Confining the equilibrium size of ¹A₁ in two electrons on charges 1/2, 1/3, 1/3, 1/3 and 1/3 (centred tetrahedron)

Two electrons move in the continuum around fixed point charges: X(2), X(3), X(4) and X(5) form a regular tetrahedron, at a distance R from X(1) at its centre. In atomic units Ĥ = h₁ + h₂ + 1/r₁₂ + C/R, with h = −∇²/2 − (1/2)/r_X(1) − (1/3)/r_X(2) − (1/3)/r_X(3) − (1/3)/r_X(4) − (1/3)/r_X(5). Here C/R is the centres' exact repulsion, so C is 4·(1/6)/1 + 6·(1/9)/1.633 ≈ 1.075. The point group is Td, with X(1) at (0, 0, 0)R and X(2) at (0.58, 0.58, 0.58)R and the others placed by symmetry. E(R) is the lowest level in ¹A₁ (totally symmetric). Where is its minimum, with the shape held fixed?

Bounds are rounded outwards (lower ones down, upper ones up), C is rounded down in the bound for small R, and each chord's constant term comes from its rounded slope. Gaps and percentages come from the printed numbers, and the gaps are rounded up.

At each size, h is replaced by certified lower bounds on its levels, and 1/r₁₂ by the smaller (Q r₁₂ Q)⁻¹ on a set Q of orbital pairs. That is Bazley's lower bound on E, and it also gives a ρ below the next level. A normalized ψ of K correlated Gaussians gives the upper bound λ, with residual r = (Ĥ − λ)ψ. For a shift c that makes Ĥ + c positive, (Ĥ − E)(Ĥ − ρ)/(Ĥ + c) ≥ 0. This weighted form of Temple's inequality puts E within the gap μ(ρ + c)/(ρ − λ) of λ, for a certified μ ≥ ⟨r|(Ĥ + c)⁻¹|r⟩, rounded up far enough to cover the rounding of λ. An uncertified scan with a small basis locates the well and guides the choice of sizes. At R = 1.77, where ρ = −0.269 and c = 1.623:

K | λ | weighted gap
8 | −0.4499 | 0.00225·1.354/0.1809 ≤ 0.0169
16 | −0.45084 | 0.000224·1.354/0.18184 ≤ 0.00167
32 | −0.450916 | 2.50×10⁻⁵·1.354/0.181916 ≤ 0.000187
64 | −0.4509245 | 1.91×10⁻⁶·1.354/0.1819245 ≤ 0.0000143

The well's lowest upper bound is U = −0.4509245, at R = 1.77. Other sizes, each with its own c, can do with fewer Gaussians where they lie well above that:

R | Bazley | ρ | K | λ | weighted gap | best lower bound L | seconds
0.8 | −0.2353 | 0.100 | 8 | −0.2184 | 0.00219·2.457/0.3184 ≤ 0.0169 | −0.2353 | 6.4
1.45 | −0.4523 | −0.225 | 32 | −0.440430 | 2.12×10⁻⁵·1.524/0.215430 ≤ 0.000150 | −0.440580 | 18
1.7 | −0.4606 | −0.262 | 64 | −0.4504888 | 1.99×10⁻⁶·1.396/0.1884888 ≤ 0.0000148 | −0.4505036 | 54
1.755 | −0.4606 | −0.267 | 64 | −0.4508960 | 1.99×10⁻⁶·1.371/0.1838960 ≤ 0.0000149 | −0.4509109 | 63
1.77 | −0.4606 | −0.269 | 64 | −0.4509245 | 1.91×10⁻⁶·1.354/0.1819245 ≤ 0.0000143 | −0.4509388 | 57
1.795 | −0.4603 | −0.272 | 64 | −0.4508999 | 1.92×10⁻⁶·1.34/0.1788999 ≤ 0.0000144 | −0.4509143 | 55
1.85 | −0.4597 | −0.276 | 64 | −0.4505550 | 1.98×10⁻⁶·1.313/0.1745550 ≤ 0.0000149 | −0.4505699 | 63
2.12 | −0.4523 | −0.292 | 32 | −0.444565 | 2.60×10⁻⁵·1.211/0.152565 ≤ 0.000207 | −0.444772 | 22
3.8 | −0.3741 | −0.304 | 8 | −0.3694 | 0.00173·0.754/0.0654 ≤ 0.0200 | −0.3741 | 8.5
8 | −0.2669 | −0.268 | 8 | −0.255 | no bound | −0.2669 | 8.2
17 | −0.2183 | −0.219 | 8 | −0.202 | no bound | −0.2183 | 17

Scaling lengths by R turns R²Ĥ into a kinetic energy plus R times a fixed potential, so R²E is concave and lies above its chords. Between sizes a and b, R²(E − U) is therefore at least its own chord less |U|(R − a)(b − R). Give each size with L > U the reach w = R√((L − U)/|U|), rounded down. By Cauchy–Schwarz, E stays above U between two sizes whose reaches add up to more than the step between them:

R | L − U | w | w + next w, against the step
0.8 | 0.2156245 | 0.553 | 0.772 > 0.65
1.45 | 0.0103445 | 0.219 | 0.2709 > 0.25
1.7 | 0.0004209 | 0.0519 | 0.06153 > 0.055
1.755 | 0.0000136 | 0.00963 | —
1.77 | −0.0000143 | no reach | —
1.795 | 0.0000102 | 0.00853 | 0.06033 > 0.055
1.85 | 0.0003546 | 0.0518 | 0.2988 > 0.27
2.12 | 0.0061525 | 0.247 | 1.807 > 1.68
3.8 | 0.0768245 | 1.56 | 6.67 > 4.2
8 | 0.1840245 | 5.11 | 17.31 > 9
17 | 0.2326245 | 12.2 | —

For small R, uniting the centres and dropping the electrons' repulsion (1s², charge 11/6) gives E ≥ −121/36 + 1.0749/R, which is at least 0.22 up to R = 0.3. Its reach there is 0.365, and 0.918 > 0.5 joins it to R = 0.8. For large R, the lowest level of h is above −0.2035 at R = 17 and never falls on stretching (Lieb and Simon), so from there on E ≥ −0.4070 > U. Over all R, then, E is lowest between R = 1.755 and 1.795 (±1.1%). The chords there, rounded down to R²E ≥ 1.4109139 − 1.5952882R and 1.4271113 − 1.6044393R, keep E above −0.450940 and −0.450951, so that minimum is in [−0.450951, −0.4509245]. The minimum is between 0.2703689 and 0.270396 below separated centres with one 1s electron on a charge 1/2 and one 1s electron on a charge 1/3 (−1/8 − 1/18 = −13/72), a depth known to ±0.0050%. Other ways of breaking up, or of changing shape, may lie lower. Bazley's bounds alone first exceed U at R = 0.8 and 3.8, going outwards.